Free energy of the six-state Potts antiferromagnet on the king's-move lattice

The infinite king's-move lattice has a site at each integer (x,y). Bonds join sites that differ by (1,0), (0,1), (1,−1) or (1,1). Each site has one of the colours a, b, c, d, e, f, and δᵢⱼ is 1 for equal colours and 0 otherwise. The Boltzmann weight has a factor (1/2)^δᵢⱼ for each bond. Bound κ = lim Z^(1/N), where Z sums these weights on a rectangle of N sites with free boundaries. The free energy per site is −kT ln κ.

Bounds are rounded outwards (lower ones down, upper ones up), and the gaps between them come from the printed numbers.

Let λₙ and μₙ be the growth factors of Z per row on an open strip and on a cylinder, with rows of n sites. Building Z column by column instead uses a matrix S that is symmetric, because the weights are mirror symmetric. Rayleigh's principle for S, with half of a strip as trial vector, gives κ^(n−m) ≥ λₙ/λₘ for odd m < n, and tr Sⁿ gives κⁿ ≤ μₙ for even n (Calkin–Wilf).

Each growth factor is the top eigenvalue of a transfer matrix T. Rows equivalent under spatial symmetry or any permutation of the states form one class. Entry (i, j) sums the weights of all rows of class j that can follow one of class i.

Strip of 1, on a alone: λ₁ = 11/2.
Strip of 2, on aa, ab: 32T = [81 720; 72 656], so λ₂ = (737 + √537985)/64 ≈ 22.976.
Cylinder of 2, joined both ways round, on aa, ab: 256T = [321 5440; 272 4688], so μ₂ = (5009 + 3√2776601)/512 ≈ 19.547.
Strip of 3, on aaa, aab, aba, abc: 512T = [641 10960 10720 37120; 548 9528 9056 33536; 536 9056 8800 31744; 464 8384 7936 31040] maps (25, 22, 21, 20) to (1224665, 1084212, 1032312, 983504), so 1224665/25 ≤ 512λ₃ ≤ 1084212/22. Numerically, λ₃ ≈ 96.075.
Cylinder of 3, on aaa, aab, abc: 4096T = [2561 127200 276480; 2120 100416 221184; 1728 82944 193536] maps (44, 35, 30) to (12859084, 10243360, 8785152), so 12859084/44 ≤ 4096μ₃ ≤ 8785152/30. Numerically, μ₃ ≈ 71.479.

Each eigenvalue lies between a Rayleigh quotient and the largest ratio (Tv)ᵢ/vᵢ of a positive vector (Collatz–Wielandt), and what follows uses those enclosures unrounded, or the exact values. The table takes the best m, and gives the least gap so far in ln κ over the estimated entropy, Δ ≈ 1.7 per site. The times at n = 3 and 5 include finding μₙ.
n | m | κ ≥ | κ ≤ | gap/Δ | time
2 | 1 | 4.1774 | 4.4212 | 3.3% | 0.01 s
3 | 1 | 4.1794 | – | 3.3% | 0.01 s
4 | 3 | 4.1815 | 4.1871 | 0.079% | 0.06 s
5 | 3 | 4.1815 | – | 0.079% | 0.3 s
6 | 5 | 4.18156 | 4.18176 | 0.0028% | 2 s
7 | 5 | 4.18156 | – | 0.0028% | 3 s

Parity matters here: μ₃^(1/3) = 4.150 is below κ.

Altogether 4.18156 ≤ κ ≤ 4.18176, so 1.430684 ≤ ln κ ≤ 1.430733. With all weights raised to the powers 1 ∓ 0.02, μ₆ gives κ ≤ 4.20545 and κ ≤ 4.15842. As ln κ is convex in that power, chords to κ ≥ 4.18156 bound its slope, the mean log weight per site: −0.2849 ≤ ⟨ln w⟩ ≤ −0.2774. So the entropy has 1.7080 ≤ ln κ − ⟨ln w⟩ ≤ 1.7157.